Proving the ground-state spin of a ligand-centred triangle of ions of spin 1, 1/2 and 1/2, with an extra electron as the hopping varies

The cluster has six orbitals and nine electrons, with model parameters in eV:
- ion A: orbitals d₁ and d₂ at ε = −3.8; U = 4, J = 0.6
- ions B and C: orbital d₁ at ε = −1; U = 4
- ligand L: orbitals x and y at ε = 0; no interaction
Each atom has Σ εᵢnᵢ + U Σ nᵢ↑nᵢ↓, plus Kanamori's (U − 5J/2)nᵢnⱼ − 2J Sᵢ·Sⱼ + J(c†ᵢ↑c†ᵢ↓cⱼ↓cⱼ↑ + h.c.) for each pair of its orbitals. The hopping −t Σσ (c†ᵢσ cⱼσ + h.c.) has t = 0.6 for A(d₁)–L(x); t = −0.3 for B(d₁)–L(x) and C(d₁)–L(x); t = 0.52 for B(d₁)–L(y); t = −0.52 for C(d₁)–L(y).

Let H(λ) be this Hamiltonian with every hopping multiplied by λ. E(S) is the finite model's lowest energy with nine electrons and total spin S. Which spin is lowest at each point of 1.2 ≤ λ ≤ 2.4?

Lower bounds are rounded down, intervals where the spin is proved are rounded inwards, and those that contain a crossing outwards. Percentages come from the printed intervals.

Values on a grid prove nothing in between, but each E is a minimum of functions linear in λ, and so is concave. It therefore lies above the chord through any two lower bounds, between their points, and below the straight line ⟨H(λ)⟩ of any one trial state, whose slope is that state's hopping energy per unit λ. The lower bounds below come from verified Cholesky factorizations (the numbers of multiplets are 70 for S = 1/2 and 20 for S = 3/2; 0.06 s in all), and the lines from the lowest state at each point, rounded upwards.

λ | E(1/2) ≥ | line above E(1/2) | E(3/2) ≥ | line above E(3/2)
1.2 | −4.8400 | −3.966 − 0.7282λ | −4.8804 | −3.9859 − 0.7453λ
1.5 | −5.0856 | −3.7209 − 0.9097λ | −5.1234 | −3.8171 − 0.8708λ
1.8 | −5.3858 | −3.4212 − 1.0914λ | −5.4005 | −3.6497 − 0.9726λ
1.9 | −5.4980 | −3.3113 − 1.1507λ | −5.4992 | −3.5955 − 1.0019λ
2 | −5.6160 | −3.198 − 1.2089λ | −5.6008 | −3.5424 − 1.0291λ
2.4 | −6.1432 | −2.7332 − 1.4207λ | −6.0316 | −3.3432 − 1.1201λ

The lines above E(1/2) from λ = 2 and 2.4 meet at λ ≈ 2.19452, at a height of −5.8510. The rival chord, under E(3/2), is at −5.8103 there and clears both ends too, so S = 1/2 on that whole interval. Between λ = 1.9 and 2, the chord under E(1/2) minus the line −3.5955 − 1.0019λ above E(3/2) goes from 0.00111 to −0.0167, which gives S = 3/2 from 1.9 up to 1.906. Between λ = 2 and 1.9, the chord under E(3/2) minus the line −3.198 − 1.2089λ above E(1/2) goes from 0.0150 to −0.00429, which gives S = 1/2 from 2 down to 1.923. The points were chosen one at a time, each near the middle of a long stretch that was still open. Using every interval's chords and the lines from its two ends, they decide this much:

point added | proved | share of the range left open
1.2 and 2.4 | S = 3/2 on (1.2, 1.31); S = 1/2 on (2.16, 2.4) | 71%
1.8 | S = 3/2 on (1.2, 1.44) and (1.57, 1.85); S = 1/2 on (2.1, 2.4) | 32%
2 | S = 3/2 on (1.2, 1.44) and (1.57, 1.88); S = 1/2 on (1.93, 2.4) | 15%
1.5 | S = 3/2 on (1.2, 1.88); S = 1/2 on (1.93, 2.4) | 4.2%
1.9 | S = 3/2 on (1.2, 1.906); S = 1/2 on (1.912, 2.4) | 0.50%

The quartet and the doublet cross somewhere in 1.906 ≤ λ ≤ 1.912. At λ = 1.9 their lines' slopes are −1.0019 and −1.1507, so raising λ favours the doublet.